Effective mass along ∇x from the ground state's density, in a monoclinic lattice with space group Pc

In the infinite continuum, H = −∇² + (∇²√ρ)/√ρ has ground state √ρ, where

ρ = 1 − 0.25 C₁ + 0.15 C₂ + 0.25 C₃ + 0.25 C₄
C₁ = cos x
C₂ = sin x
C₃ = sin x cos y
C₄ = sin y sin z

The coordinates are the phases of the reciprocal basis vectors, in which ∇² = ∂x² + 0.5∂x∂z + 1.25∂y² + 1.5∂z². For small k along ∇x the lowest band is φ|k|². Bound φ = m/m*, which is also a mean-field condensate's superfluid fraction at this density.

Bounds and percentage ranges are rounded outwards (lower limits down, upper ones up). Percentages come from the printed numbers.

For periodic u, the state √ρ exp(iκ(x + u)) has energy κ²J, where J = ⟨ρ|∇(x + u)|²⟩ is a mean over the cell. The best u is exact to order κ², so φ = min J. Subdividing the cell proves 0.4 ≤ ρ ≤ 1.6, so φ ≥ 0.4. By Cauchy–Schwarz, any conserved current also gives a lower bound. A uniform one gives φ ≥ 1/⟨1/ρ⟩ ≥ 0.91. At fixed x, ρ averages to 1 − 0.25 cos x + 0.15 sin x, so the best u(x) gives the harmonic mean of that, φ ≤ 0.957.

Any u has a residual r = ∇·ρ∇(x + u), and correcting it would lower J by exactly ⟨r (−∇·ρ∇)⁻¹ r⟩. Replacing ρ there by its extremes puts the minimum between J − R/0.4 and J − R/1.6, where R = ⟨r (−∇²)⁻¹ r⟩. These 18 waves are needed, with −∇²f = tf:

wave | t | mean square
f₁ = cos x | 1 | 1/2
f₂ = sin x | 1 | 1/2
f₃ = cos x cos y | 2.25 | 1/4
f₄ = sin y cos z | 2.75 | 1/4
f₅ = cos y | 1.25 | 1/2
f₆ = sin(x − z) sin y | 3.25 | 1/4
f₇ = cos(x − z) sin y | 3.25 | 1/4
f₈ = cos 2x | 4 | 1/2
f₉ = sin 2x | 4 | 1/2
f₁₀ = sin(x + z) sin y | 4.25 | 1/4
f₁₁ = cos(x + z) sin y | 4.25 | 1/4
f₁₂ = cos 2x cos y | 5.25 | 1/4
f₁₃ = sin 2x cos y | 5.25 | 1/4
f₁₄ = sin 2z | 6 | 1/2
f₁₅ = sin(x − z) sin 2y | 7 | 1/4
f₁₆ = sin(x + z) sin 2y | 8 | 1/4
f₁₇ = sin 2x cos 2y | 9 | 1/4
f₁₈ = cos 2y sin 2z | 11 | 1/4

∇x·∇C₁ = −f₂, ∇x·∇C₂ = f₁, ∇x·∇C₃ = f₃ and ∇x·∇C₄ = 0.25 f₄. So u = 0 has r = 0.15 f₁ + 0.25 f₂ + 0.25 f₃ + 0.0625 f₄ and R = 0.15²×(1/2)/1 + 0.25²×(1/2)/1 + 0.25²×(1/4)/2.25 + 0.0625²×(1/4)/2.75 ≈ 0.0497996, giving 0.875 ≤ φ ≤ 0.969, which gains nothing from below. Next vary u in f₁, f₂, f₃ and f₄.

−∇·(C₁∇f₁) = f₈
−∇·(C₂∇f₁) = f₉
−∇·(C₃∇f₁) = f₁₃
−∇·(C₄∇f₁) = −(3/8) f₆ + (5/8) f₁₀
−∇·(C₁∇f₂) = f₉
−∇·(C₂∇f₂) = −f₈
−∇·(C₃∇f₂) = −f₁₂
−∇·(C₄∇f₂) = (3/8) f₇ − (5/8) f₁₁
−∇·(C₁∇f₃) = (5/8) f₅ + (13/8) f₁₂
−∇·(C₂∇f₃) = (13/8) f₁₃
−∇·(C₃∇f₃) = (1/2) f₉ + (9/8) f₁₇
−∇·(C₄∇f₃) = −(13/16) f₁₅ + (15/16) f₁₆
−∇·(C₁∇f₄) = (5/4) f₇ + (3/2) f₁₁
−∇·(C₂∇f₄) = (5/4) f₆ + (3/2) f₁₀
−∇·(C₃∇f₄) = (15/16) f₁₅ + (17/16) f₁₆
−∇·(C₄∇f₄) = (3/4) f₁₄ − (11/8) f₁₈

With coefficients c₁, c₂, c₃ and c₄, J = 1 − 0.15 c₁ − 0.25 c₂ − 0.125 c₃ − 0.03125 c₄ + 0.5 c₁² + 0.5 c₂² + 0.5625 c₃² + 0.6875 c₄². Near its minimum, u = 0.15 f₁ + 0.25 f₂ + 0.11 f₃ + 0.02 f₄ has J ≈ 0.950206 and
r = 0.0025 f₃ + 0.0075 f₄ + 0.0171875 f₅ + 0.0103125 f₆ − 0.0171875 f₇ + 0.075 f₈ + 0.02625 f₉ − 0.0279375 f₁₀ + 0.0465625 f₁₁ + 0.1071875 f₁₂ − 0.0643125 f₁₃ − 0.00375 f₁₄ + 0.01765625 f₁₅ − 0.03109375 f₁₆ − 0.0309375 f₁₇ + 0.006875 f₁₈.
Then R ≈ 0.00193 (its largest parts being 36% from f₈, 28% from f₁₂ and 10% from f₁₃), so 0.9453 ≤ φ ≤ 0.9490. The best u has the symmetry of ∇x·∇ρ, and all such waves up to a cutoff give:

symmetrized waves in u | J ≤ | φ ≥ | φ ≤ | width/(1 − φ) | time
7 with t ≤ 2.75 | 0.9501 | 0.9454 | 0.9490 | 6.9% | 8 ms
18 with t ≤ 5.75 | 0.94825 | 0.94781 | 0.94814 | 0.64% | 7 ms
44 with t ≤ 9 | 0.94813 | 0.94794 | 0.94809 | 0.29% | 2 ms
99 with t ≤ 16 | 0.948052 | 0.948036 | 0.948048 | 0.023% | 7 ms
222 with t ≤ 27 | 0.94804459 | 0.94804389 | 0.94804442 | 0.0010% | 14 ms

So 1.05480289 ≤ m*/m ≤ 1.05480349. Second order in ρ − 1 gives 1 − 0.0497996, which is provably too high, by 4.1% to 4.2% of 1 − φ. Along ∇y, φ lies in [0.9834, 0.9835], so that direction is lighter. Along ∇z, φ lies in [0.9888, 0.9889], so that direction is lighter.

Changing the modulation gives:

ρ | second order | certified φ
1 − 0.125 C₁ + 0.075 C₂ + 0.125 C₃ + 0.125 C₄ | 0.9876 | [0.9874, 0.9875]
1 + 0.15 C₂ + 0.25 C₃ + 0.25 C₄ | 0.9815 | [0.9809, 0.9810]
1 − 0.25 C₁ + 0.25 C₃ + 0.25 C₄ | 0.9615 | [0.9601, 0.9602]
1 − 0.25 C₁ + 0.15 C₂ + 0.25 C₄ | 0.9571 | [0.9559, 0.9560]
1 − 0.25 C₁ + 0.15 C₂ + 0.25 C₃ | 0.9506 | [0.9487, 0.9488]